Sums of squares for the gap of a 5-state chain with a matrix-product ground state

On an infinite chain with the states |0⟩, |1⟩, |2⟩, |3⟩, |4⟩, Ω has amplitudes ⋯A(s₁)A(s₂)⋯, where
A(0) = [[0,0,0], [0,0,2], [−2,1,0]]
A(1) = [[0,1,0], [0,1,0], [0,0,1]]
A(2) = [[0,2,0], [−1,−1,0], [0,0,−2]]
A(3) = [[2,0,0], [0,1,0], [0,0,0]]
A(4) = [[0,0,0], [0,0,1], [1,1,0]]
In H = Σhᵢ, each h projects 2 adjacent sites on the kernel of their density matrix in Ω. Bound the bulk gap Δ.

All bounds are rounded outwards (lower ones down, upper ones up). The percentage after “at least” comes from the printed bounds, and is rounded down.

The entries of A(s₁)A(s₂) give the 2-site states that occur in Ω:
(1,1): −|12⟩ − 2|22⟩ + 4|33⟩
(1,2): |11⟩ − |12⟩ + |13⟩ + 2|21⟩ − 2|22⟩ + 2|23⟩ + 2|31⟩ + 4|32⟩
(1,3): 2|10⟩ + |14⟩ + 4|20⟩ + 2|24⟩
(2,1): −4|00⟩ + 2|04⟩ − |12⟩ + |22⟩ − 2|23⟩ − |32⟩ − 2|40⟩ + |44⟩
(2,2): 2|00⟩ + 2|04⟩ + |11⟩ − |12⟩ + |13⟩ − 2|21⟩ − |22⟩ − |23⟩ + |31⟩ − |32⟩ + |33⟩ + |40⟩ + |44⟩
(2,3): 2|01⟩ − 4|02⟩ + 2|10⟩ + |14⟩ − 2|20⟩ − |24⟩ + 2|30⟩ + |34⟩ + |41⟩ − 2|42⟩
(3,1): −|02⟩ − 4|03⟩ − 2|10⟩ + |14⟩ + 4|20⟩ − 2|24⟩ − |42⟩ + 2|43⟩
(3,2): −|01⟩ − 5|02⟩ + |03⟩ + |10⟩ + |14⟩ − 2|20⟩ − 2|24⟩ + 2|41⟩ + |42⟩ + |43⟩
(3,3): 2|00⟩ + |04⟩ + |11⟩ − 2|12⟩ − 2|21⟩ + 4|22⟩ + 2|40⟩ + |44⟩
They span 9 of 25 dimensions. Products of length 2 span all 3×3 matrices and 3 sites have exactly 9 zero-energy states. So on any longer stretch those differ only by their end indices, and Ω is the infinite chain's only one. The range of h, split into the parts P that it does not mix, is the orthogonal complement, spanned by these vectors:
P₁: |21⟩ − |23⟩ + |40⟩; |04⟩ − |11⟩ + |13⟩ + |23⟩ − |31⟩; |00⟩ + |04⟩ + |11⟩ − |13⟩ + |21⟩ − |31⟩ − |40⟩; |00⟩ − |11⟩ − |13⟩ − |23⟩ + |32⟩ − |40⟩ + |44⟩; |11⟩ + |13⟩ + |21⟩ + |23⟩ − |31⟩ − |32⟩ + |44⟩; 2|12⟩ + 2|13⟩ + |22⟩ − |23⟩ + |32⟩ + |33⟩; |04⟩ + |11⟩ + 2|12⟩ − |13⟩ + |21⟩ + |22⟩ + |23⟩ + 2|31⟩ − |32⟩ + |33⟩; 2|00⟩ − |04⟩ − |11⟩ − 2|12⟩ + |13⟩ + |21⟩ + |22⟩ − |23⟩ + 2|31⟩ − |32⟩ − 3|40⟩ − 2|44⟩
P₂: |30⟩ − 2|34⟩; |01⟩ − |02⟩ − |10⟩ + |24⟩ − |41⟩ + |42⟩; |02⟩ + |10⟩ − |24⟩ + |30⟩ + |34⟩ + |42⟩ + |43⟩; |01⟩ + |03⟩ − |34⟩ − |41⟩ + 2|43⟩; |01⟩ − |10⟩ + |24⟩ − |34⟩ + 2|41⟩; |03⟩ − |10⟩ + 2|14⟩ + |34⟩ − |41⟩; |01⟩ + 2|03⟩ − |10⟩ + |20⟩ − |24⟩ + |34⟩; |03⟩ − |10⟩ + |24⟩ + |30⟩ + |34⟩ + 2|43⟩

The transfer map E(X) = ΣA(s)XA(s)ᵀ is [[4,0,0,5,0], [0,2,−2,−1,0], [0,−2,2,−1,0], [1,1,1,3,5], [5,−1,−1,2,5]] on X₁₁,X₁₂,X₂₁,X₂₂,X₃₃ and [[0,−3,0,0], [2,3,−3,3], [0,0,0,−3], [−3,3,2,3]] on X₁₃,X₂₃,X₃₁,X₃₂. From (x − 4)(x − 10)(x² + 15)(x² − 6x − 3)(x³ − 2x² + 14x − 8) = 0 its top eigenvalue is λ = 10, with left eigenvector L = diag(1, 1, 1) and right R = [[125,−15,0], [−15,150,0], [0,0,191]]. The next in modulus is 6.46, so the correlation length is 2.29.

One site has density matrix [[1474,0,0,0,297], [0,491,−217,120,0], [0,−217,1609,−195,0], [0,120,−195,650,0], [297,0,0,0,436]]/4660. A single mode Σₓe^(ikx)(Oₓ − ⟨O⟩)Ω is orthogonal to Ω, so Δ is at most its energy f/S, where f and S are the Fourier sums over all x of ⟨O₀†HOₓ⟩ and of the connected Cₓ = ⟨O₀†Oₓ⟩. Cₓ and S come from unrounded values. The 9 best distinct bounds from the |s⟩⟨t|, with k the best multiple of π/2 or π/3 for each O:
O | ⟨O⟩ | C₀, C₁, C₂ | f | k | S | Δ ≤
|0⟩⟨1| | 0 | 491/4660, 73/5825, 0.0116 | 0.0923 − 0.0193 cos k | 0 | 0.204 | 0.358
|0⟩⟨2| | 0 | 0.345, 0.0600, 0.00700 | 0.287 + 0.00322 cos k | 0 | 0.563 | 0.516
|0⟩⟨4| | 0.0637 | 0.0895, 0.000487, −0.00844 | 0.06683 − 0.01998 cos k | π/3 | 0.1016 | 0.560
|2⟩⟨0| | 0 | 737/2330, 0.0600, 0.00700 | 0.212 − 0.0126 cos k | 0 | 0.534 | 0.374
|2⟩⟨1| | −0.0466 | 0.103, 0.0142, −0.000935 | 0.06297 − 0.01668 cos k | 0 | 0.1287 | 0.360
|2⟩⟨2| | 0.345 | 0.226, −0.0261, 0.00441 | 0.20299 − 0.046310 cos k | 0 | 0.19134 | 0.819
|2⟩⟨3| | −39/932 | 0.138, 0.0316, 0.0111 | 0.1177 − 0.01076 cos k | 0 | 0.2372 | 0.451
|2⟩⟨4| | 0 | 109/1165, 83/11650, 0.00592 | 0.06391 − 0.01232 cos k | 0 | 0.1465 | 0.353
|3⟩⟨3| | 65/466 | 0.120, 0.0267, 0.00606 | 0.1171 − 0.01226 cos k | 0 | 0.1799 | 0.583
Optimizing a plane wave of one tensor B that replaces the A's on 1, 2, 3 sites (36, 180, 900 parameters, 5 s) gives Δ ≤ 0.0496, 0.0411, 0.0402 at k = 0.

Lower bounds. Let εₘ be the least nonzero level of m consecutive terms with open ends. Terms more than 1 apart commute, so their products are ≥ 0, and ‖h‖ ≤ 1. Squaring the block and adding its translates, as Knabe did, then gives Δ ≥ (mεₘ − 1)/(m − 1), which no length below makes positive. More flexibly, a semidefinite program makes Σᵢⱼhᵢhⱼ/(m − |i − j|) − γΣhᵢ/m + Y⊗1 − 1⊗Y ≥ 0 on the block, where Y acts on the excited states of m − 1 terms, within each class of strings that they connect. Over all translates Y cancels and only distant products are missing, so H² ≥ γH and Δ ≥ γ.
m | largest matrix | εₘ ≥ | unknowns in Y | γ | seconds
2 | 63 | 0.0619 | 72 | fails (≈ −0.65) | 0.06
3 | 313 | 0.0783 | 3422 | fails (≈ −0.0067) | 11

So Δ ≤ 0.0402, and none of these lower bounds is positive. The level ε₃ exceeds Δ by at least 94%. A ring of 6 sites has gap 0.0413 (uncertified), but these bounds are for the infinite chain.